Casimir inequalities for the spin-1 Heisenberg J₂–J₃ chain

Each site n ∈ ℤ has a spin Sₙ of length 1 (ħ = 1), and

H = Σₙ [Sₙ·Sₙ₊₂ + Sₙ·Sₙ₊₃].

Bound the ground-state energy per site, e, in exact rationals by adding angular momenta.

Bounds and percentage ranges are rounded outwards (lower ends down, upper ends up), but a fraction's decimal after ≈ is rounded to the nearest. The gap and percentages come from the printed bounds.

Averaged over n, let x = ⟨Sₙ·Sₙ₊₂⟩ and y = ⟨Sₙ·Sₙ₊₃⟩, so that e = x + y. A block here is two groups of spins, with one coupling inside each and one between them. The pairs in a group of total length A add up to [A(A + 1) − Σs(s + 1)]/2, and groups of lengths A ≥ B have a scalar product in [−B(A + 1), AB]. A block's lowest level is a linear inequality on the means, and a linear program combines these.

Single bonds give x ≥ −2 and y ≥ −2, so e ≥ −2 − 2 = −4.

Blocks of three spins:
- S₄·(S₁ + S₂) ≥ −1×(2 + 1), so x + y ≥ −3 (the last optimum had −4).
Then e = (x + y) ≥ −3. An optimal point is x = −3/2, y = −3/2.

Blocks of four spins:
- S₄·(S₁ + S₂ + S₆) ≥ −1×(3 + 1), so 2x + y ≥ −4 (was −9/2).
- S₄·(S₁ + S₂ + S₇) ≥ −1×(3 + 1), so x + 2y ≥ −4 (was −9/2).
Then e = (1/3)(2x + y) + (1/3)(x + 2y) ≥ −4/3 − 4/3 = −8/3 ≈ −2.6667. An optimal point is x = −4/3, y = −4/3.

Blocks of five spins:
- S₄·(S₁ + S₂ + S₆ + S₇) ≥ −1×(4 + 1), so x + y ≥ −5/2 (was −8/3).
Then e = (x + y) ≥ −5/2 = −2.5. An optimal point is x = −3/2, y = −1. Such blocks of six gain nothing in x and y alone.

Bring in the uncoupled p = ⟨Sₙ·Sₙ₊₁⟩, q = ⟨Sₙ·Sₙ₊₄⟩, r = ⟨Sₙ·Sₙ₊₅⟩ and t = ⟨Sₙ·Sₙ₊₆⟩, which must cancel in the end:
- With S₁ + S₂ + S₃ + S₆ of length 0, 1, 2, 3 or 4, −3 S₇·(S₁ + S₂ + S₃ + S₆) + S₁·S₂ + S₁·S₃ + S₁·S₆ + S₂·S₃ + S₂·S₆ + S₃·S₆ is at least −4, −6, −7, −7 or −6, so x + y − p − 2q − 2r − 3t ≥ −7.
- With S₁ + S₂ + S₆ + S₇ of length 0, 1, 2, 3 or 4, 4 S₄·(S₁ + S₂ + S₆ + S₇) + S₁·S₂ + S₁·S₆ + S₁·S₇ + S₂·S₆ + S₂·S₇ + S₆·S₇ is at least −4, −11, −13, −14 or −14, so 8x + 8y + 2p + q + 2r + t ≥ −14.
- With S₁ + S₃ of length 0, 1 or 2, −S₂·(S₁ + S₃) + S₁·S₃ is at least 0 − 2 = −2, −1 − 1 = −2 or −2 + 1 = −1, so x − 2p ≥ −2.
- With S₁ + S₃ + S₇ of length 0, 1, 2 or 3, −2 S₂·(S₁ + S₃ + S₇) + S₁·S₃ + S₁·S₇ + S₃·S₇ is at least 0 − 3 = −3, −2 − 2 = −4, −4 + 0 = −4 or −6 + 3 = −3, so x − 4p + q − 2r + t ≥ −4.
- With S₂ + S₅ of length 0, 1 or 2, −S₁·(S₂ + S₅) + S₂·S₅ is at least 0 − 2 = −2, −1 − 1 = −2 or −2 + 1 = −1, so y − p − q ≥ −2.
- S₁·S₆ ≤ 1×1, so r ≤ 1.
Then e = (1/22)(x + y − p − 2q − 2r − 3t) + (5/44)(8x + 8y + 2p + q + 2r + t) + (1/44)(x − 2p) + (1/44)(x − 4p + q − 2r + t) + (1/22)(y − p − q) − (1/11)r ≥ −7/22 − 35/22 − 1/22 − 1/11 − 1/11 − 1/11 = −49/22 ≈ −2.2273. An optimal point is x = −12/11, y = −25/22, p = 5/11, q = 9/22, r = 1, t = 1/2.

All two-group blocks of up to six among seven consecutive spins, with 6 unknowns, stay at −49/22. The uncoupled p, q, r and t were picked with hindsight, by trying subsets of the means in this program's certificate.

From above, take products of blocks in which two groups at full length are coupled to their least total spin. The projection theorem gives the moments, and a bond between blocks has their product. Periods of 1, 2, 3, 4 and 6 sites were searched.
- Single spins, repeated every six sites: point S₁, S₅, S₆ up and S₂, S₃, S₄ down. Then x = (−4×1 + 2×1)/6 = −1/3 and y = −1, so e ≤ −4/3 ≈ −1.3333.
- Pairs: nothing lower was found.
- Up to four spins, repeated every four sites: couple S₁ + S₆ (spin 2) with S₃ + S₄ (spin 2) to a singlet, so that, for example, ⟨S₁·S₃⟩ = −3/2. Then x = (−2×3/2 + 2×0)/4 = −3/4 and y = (−2×3/2 + 2×0)/4 = −3/4, so e ≤ −3/2 = −1.5.

Numerically, weighted clusters of 8 spins certify e ≥ −2.160 (0.5 s), and a matrix-product state of bond dimension 32 certifies e ≤ −1.989 (1 s). The gap between the rational bounds −49/22 and −3/2 is 0.727, about 37% of |e| ≈ 1.989. By the numerical bounds, the rational lower bound's own error is 9 to 33% of that gap.

The matrix-product state has x = −0.9176, y = −1.0715, p = 0.3505, q = 0.0871, r = 0.8114 and t = 0.4716 (uncertified). Its excess over −49/22, which includes its own error, is the sum of each inequality's slack times its multiplier:

inequality | slack | multiplier | product
x + y − p − 2q − 2r − 3t ≥ −7 | 1.4486 | 1/22 | 0.0658
8x + 8y + 2p + q + 2r + t ≥ −14 | 0.9697 | 5/44 | 0.1102
x − 2p ≥ −2 | 0.3814 | 1/44 | 0.0087
x − 4p + q − 2r + t ≥ −4 | 0.6163 | 1/44 | 0.0140
y − p − q ≥ −2 | 0.4909 | 1/22 | 0.0223
r ≤ 1 | 0.1886 | 1/11 | 0.0171

These products, from the rounded means, add up to 0.2381.

With coupling J on the y bonds, e = x + Jy. Keep to coupled pairs. Other blocks then matter too:
- S₃·(S₁ + S₅) ≥ −1×(2 + 1), so x ≥ −3/2.
- S₄·(S₁ + S₇) ≥ −1×(2 + 1), so y ≥ −3/2.

J | optimal x, y | e ≥
0 to 1 | −3/2, −1 | −3/2 − J
1 to 4 | −1, −3/2 | −1 − (3/2)J